Density-matrix conditions for a sawtooth ring of 5 triangles in the Hubbard model

The 10 sites have one orbital each, and the 15 bonds are 1–2–3–4–5, 1–5, 1–6, 1–7, 2–6, 2–8, 3–8, 3–9, 4–9, 4–10, 5–7 and 5–10. The Hamiltonian is H = −Σ tᵢⱼhᵢⱼ + U Σ nᵢ↑nᵢ↓, where hᵢⱼ = Σσ (c†ᵢσ cⱼσ + h.c.) hops along a bond. The hopping tᵢⱼ is −0.5 on 1–6, 1–7, 2–6, 2–8, 3–8, 3–9, 4–9, 4–10, 5–7 and 5–10, and −1 on the other bonds, with U = 6.

We bound E₀, the lowest energy of this finite lattice model with 11 electrons and any spin, by minimizing ⟨H⟩ under conditions that every two-electron density matrix obeys. The dual solutions are verified in interval arithmetic.

Bounds are rounded outwards (lower ones down, upper ones up). Gaps, gains and their percentages come from the printed numbers.

The one-electron levels are −1.675 (twice), −0.557 (twice), −0.414, 0.057 (twice), 1.175 (twice) and 2.414, so 11 free electrons leave an open shell, with one in the two orbitals at 0.057. The best determinant found gives E₀ ≤ 2.729 and a Lanczos vector of spin 1/2 over 52,920 determinants gives E₀ ≤ 1.616, a correlation energy of 1.113.

Averaged over spin rotations and the 10 permutations of the sites that preserve H, the one- and two-electron density matrices have 306 distinct entries, which fix ⟨H⟩ and are tied by ⟨Σnᵢ⟩ = 11 and ⟨c†c(Σnᵢ − 11)⟩ = 0. Condition D asks for ⟨A†A⟩ ≥ 0 for every combination A of products cc, which gives blocks of 55 singlet and 45 triplet pairs. Alone, it lets all 55 electron pairs take the ground state of two electrons with the one-body terms divided by 10. That energy is at least −0.2884 for a singlet and −0.3351 for a triplet, so E₀ ≥ 55×(−0.3351) = −18.4305. This puts 5.50 electrons in one orbital.

Q does the same for c†c†, and G for c†c less a constant, with 100 charge and 100 spin operators. T1 and T2 ask for ⟨A†A + AA†⟩ ≥ 0 with A made of ccc or of c†cc, in which three-electron terms cancel; T2 has 1000 spin-½ and 450 spin-3/2 operators. Symmetry splits the blocks further.

conditions | largest block | seconds | E₀ ≥ | gap/correlation energy
DQ | 31 | 0.2 | −1.272 | 259%
DG | 52 | 0.7 | −0.262 | 169%
DQG | 52 | 0.9 | 0.533 | 97%
DQG + T1 | 166 | 5.0 | 0.972 | 58%
DQG + T2 terms within a bond | 52 | 0.9 | 0.629 | 89%
DQG + T2 terms on any two sites | 144 | 1.9 | 0.903 | 64%
DQG + T1 + T2 | 504 | 120 | 1.180 | 39%
DQG at Sᶻ = ½, without the spin average | 103 | 6.5 | 0.568 | 94%

The optima found violate the missing conditions by these lowest eigenvalues, for A with a unit vector of coefficients over distinct products of spin orbitals.

optimum | Q (singlet, triplet) | G (charge, spin) | T1 (spin ½, 3/2) | T2 (spin ½, 3/2)
D | −4.5, −1.8 | −25, −6.4 | −4.5, −1.8 | −25, −6.4
DQ | imposed | −0.50, −0.67 | −0.19, −0.13 | −0.73, −0.75
DG | −0.22, −0.040 | imposed | −0.23, −0.062 | −0.28, −0.14
DQG | imposed | imposed | −0.082, −0.041 | −0.13, −0.079
DQG + T1 | imposed | imposed | imposed | −0.036, −0.038

A most violated T2 operator at the DQG optimum has 2%, 62% and 36% of its weight on one, two and three sites. Of the 0.647 that T1 and T2 gain together, T1 alone brings 68% and T2 within bonds 15%. Taking one block out of DQG lowers its unrounded bound by 0.755 for Q's singlets, 0.339 for G's spin block, 0.089 for G's charge block, 0.073 for D's singlets and 0.008 for Q's triplets, and by under 0.001 for D's triplets. Some of the uncertified optimal moments compare with the symmetry-averaged trial state's as follows.

moment | DQ | DQG | all five | trial state
⟨n₁⟩ | 1.117 | 1.135 | 1.143 | 1.148
⟨n₆⟩ | 1.083 | 1.065 | 1.057 | 1.052
⟨n₁↑n₁↓⟩ | 0.130 | 0.164 | 0.186 | 0.195
⟨n₆↑n₆↓⟩ | 0.090 | 0.075 | 0.069 | 0.065
⟨h₁₂⟩ | −0.814 | −0.759 | −0.783 | −0.764
⟨h₁₆⟩ | −0.759 | −0.568 | −0.514 | −0.476
⟨S₁·S₂⟩ | −0.413 | −0.193 | −0.182 | −0.164
⟨S₁·S₆⟩ | −0.496 | −0.222 | −0.188 | −0.179
natural occupation 5 | 1.733 | 1.388 | 1.266 | 1.254
natural occupation 6 | 0.712 | 0.887 | 0.936 | 0.928
natural occupation 7 | 0.712 | 0.887 | 0.936 | 0.928

As the electron number N varies, the first three rungs give these lower bounds.

N | best determinant | trial spin | E₀ ≤ | DQ | DG | DQG | last gap/correlation energy
7 | −4.764 | 1/2 | −5.223 | −6.661 | −5.730 | −5.621 | 87%
8 | −4.151 | 0 | −5.002 | −6.924 | −5.756 | −5.659 | 77%
9 | −3.263 | 1/2 | −4.470 | −6.768 | −5.246 | −5.163 | 57%
10 | −1.836 | 0 | −2.549 | −5.247 | −3.458 | −3.343 | 111%
11 | 2.729 | 1/2 | 1.616 | −1.272 | −0.262 | 0.533 | 97%
12 | 7.480 | 1 | 6.361 | 3.992 | 3.658 | 5.575 | 70%
13 | 13.222 | 1/2 | 11.839 | 9.817 | 8.281 | 11.242 | 43%